The hyperfine ground state of a donor with 73 nuclei

A spin 1/2, S₁, has H = Σ A S₁·I (model values, MHz) with 1 × ²⁰⁹Bi (I = 9/2, A = 50), 4 × ²⁹Si (I = 1/2, A = 40), 4 × ²⁹Si (I = 1/2, A = 24), 4 × ²⁹Si (I = 1/2, A = 8), 12 × ²⁹Si (I = 1/2, A = 6), 12 × ²⁹Si (I = 1/2, A = 4), 12 × ²⁹Si (I = 1/2, A = 2) and 24 × ²⁹Si (I = 1/2, A = 1). Bound the lowest energy E₀.

Bounds are rounded outwards (lower ones down, upper ones up), term by term in the sums for δ. Errors come from the printed bounds.

E₀ is at least the sum of the minima of H's parts, and for spins a ≤ b a dot product lies between −a(b+1) and ab. Nucleus by nucleus, E₀ ≥ −50×(1/2)×(9/2 + 1) − 4×40×(1/2)×(1/2 + 1) − 4×24×(1/2)×(1/2 + 1) − 4×8×(1/2)×(1/2 + 1) − 12×6×(1/2)×(1/2 + 1) − 12×4×(1/2)×(1/2 + 1) − 12×2×(1/2)×(1/2 + 1) − 24×1×(1/2)×(1/2 + 1) = −479.5.

Call the groups' total spins S₂ to S₉. A star of bonds has no sign problem, so by Perron–Frobenius the ground state has each at its largest size, K = 9/2 for S₂, 4×1/2 = 2 for S₃, 4×1/2 = 2 for S₄, 4×1/2 = 2 for S₅, 12×1/2 = 6 for S₆, 12×1/2 = 6 for S₇, 12×1/2 = 6 for S₈ and 24×1/2 = 12 for S₉. Lieb–Mattis gives its total spin, S = |9/2 + 2 + 2 + 2 + 6 + 6 + 6 + 12 − 1/2| = 40. The collinear state gives E₀ ≤ −(1/2)×(50×9/2 + 40×2 + 24×2 + 8×2 + 6×6 + 4×6 + 2×6 + 1×12) = −226.5, and group by group E₀ ≥ −50×(1/2)×(9/2 + 1) − 40×(1/2)×(2 + 1) − 24×(1/2)×(2 + 1) − 8×(1/2)×(2 + 1) − 6×(1/2)×(6 + 1) − 4×(1/2)×(6 + 1) − 2×(1/2)×(6 + 1) − 1×(1/2)×(12 + 1) = −294.

Slice the couplings into nested layers, each with one coupling to a sum of spins S(…):
  10 S₁·S₂ ≥ −10×(1/2)×(9/2 + 1) = −27.5
  16 S₁·S(2,3) ≥ −16×(1/2)×(13/2 + 1) = −60
  16 S₁·S(2,3,4) ≥ −16×(1/2)×(17/2 + 1) = −76
  2 S₁·S(2,3,4,5) ≥ −2×(1/2)×(21/2 + 1) = −11.5
  2 S₁·S(2…6) ≥ −2×(1/2)×(33/2 + 1) = −17.5
  2 S₁·S(2…7) ≥ −2×(1/2)×(45/2 + 1) = −23.5
  S₁·S(2…8) ≥ −1×(1/2)×(57/2 + 1) = −14.75
  S₁·S(2…9) ≥ −1×(1/2)×(81/2 + 1) = −20.75
So E₀ ≥ −251.5.

For spin 1/2 and A > 0 the ground state has every group up and the central spin down, mixed with single flip-flops. Its energy is −ΣAK/2 − δ, where the secular equation reads δ = Σ A²K/(2ΣAK + 2δ − A). Here 2ΣAK = 906 and A²K = 50²×9/2 = 11250, 40²×2 = 3200, 24²×2 = 1152, 8²×2 = 128, 6²×6 = 216, 4²×6 = 96, 2²×6 = 24, 1²×12 = 12. The right side falls with δ, so upper and lower bounds alternate, starting from half the largest A:
  δ ≤ 25 gives δ ≥ 11250/906 + 3200/916 + 1152/932 + 128/948 + 216/950 + 96/952 + 24/954 + 12/955 ≥ 12.41 + 3.49 + 1.23 + 0.13 + 0.22 + 0.1 + 0.02 + 0.01 = 17.61
  δ ≥ 17.61 gives δ ≤ 11250/891.22 + 3200/901.22 + 1152/917.22 + 128/933.22 + 216/935.22 + 96/937.22 + 24/939.22 + 12/940.22 ≤ 12.63 + 3.56 + 1.26 + 0.14 + 0.24 + 0.11 + 0.03 + 0.02 = 17.99
  δ ≤ 17.99 gives δ ≥ 11250/891.98 + 3200/901.98 + 1152/917.98 + 128/933.98 + 216/935.98 + 96/937.98 + 24/939.98 + 12/940.98 ≥ 12.612 + 3.547 + 1.254 + 0.137 + 0.23 + 0.102 + 0.025 + 0.012 = 17.919
  δ ≥ 17.919 gives δ ≤ 11250/891.838 + 3200/901.838 + 1152/917.838 + 128/933.838 + 216/935.838 + 96/937.838 + 24/939.838 + 12/940.838 ≤ 12.615 + 3.549 + 1.256 + 0.138 + 0.231 + 0.103 + 0.026 + 0.013 = 17.931
So E₀ ≥ −(906/4 + 17.931) = −244.431, and E₀ ≤ −244.419.

From above, couple spins of sizes a and b to c (a ⊗ b → c), step by step. In a coupled state Sᵢ acts as gᵢS(X) (projection theorem), with g = 1 at first. Joining X to Y adds the energy G times the product S(X)·S(Y), where G = Σ A gᵢgⱼ over the bonds between them:
  Align S(2,3,4) to 17/2: g = 4/17 for spin 2 and 9/17 for spin 9/2.
  Align S(5…9) to 32: g = 1/16 for spin 2, 3/16 for spin 6 and 3/8 for spin 12.
  S₁ with S(2,3,4), 1/2 ⊗ 17/2 → 8: product (72 − 0.75 − 80.75)/2 = −4.75, G = 50×(9/17) + 40×(4/17) + 24×(4/17) = 706/17, energy −6707/34; g scales by (0.75 − 4.75)/72 = −1/18 and 19/18.
  S(1,2,3,4) with S(5…9), 8 ⊗ 32 → 40: product (1640 − 72 − 1056)/2 = 256, G = 8×(−1/18)×(1/16) + 6×(−1/18)×(3/16) + 4×(−1/18)×(3/16) + 2×(−1/18)×(3/16) + 1×(−1/18)×(3/8) = −25/144, energy −400/9.
So E₀ ≤ −6707/34 − 400/9 < −241.70, with S = 40.

Diagonalizing 9 states certifies −244.4261 ≤ E₀ ≤ −244.4260 MHz. Measured from the upper end, and relative to the 17.926 that it gains below the collinear state, the errors are 1311% for nuclei, 277% for groups, 39% for layers, 0.028% for δ's lower bound on E₀ and 15% for the coupled state. At total Sᶻ = 40, ⟨Sᶻ⟩ ≈ −0.462 for S₁, 4.473 for S₂, 1.992 for S₃, 1.997 for S₄, 2.000 for S₅, 6.000 for S₆, 6.000 for S₇, 6.000 for S₈ and 12.000 for S₉.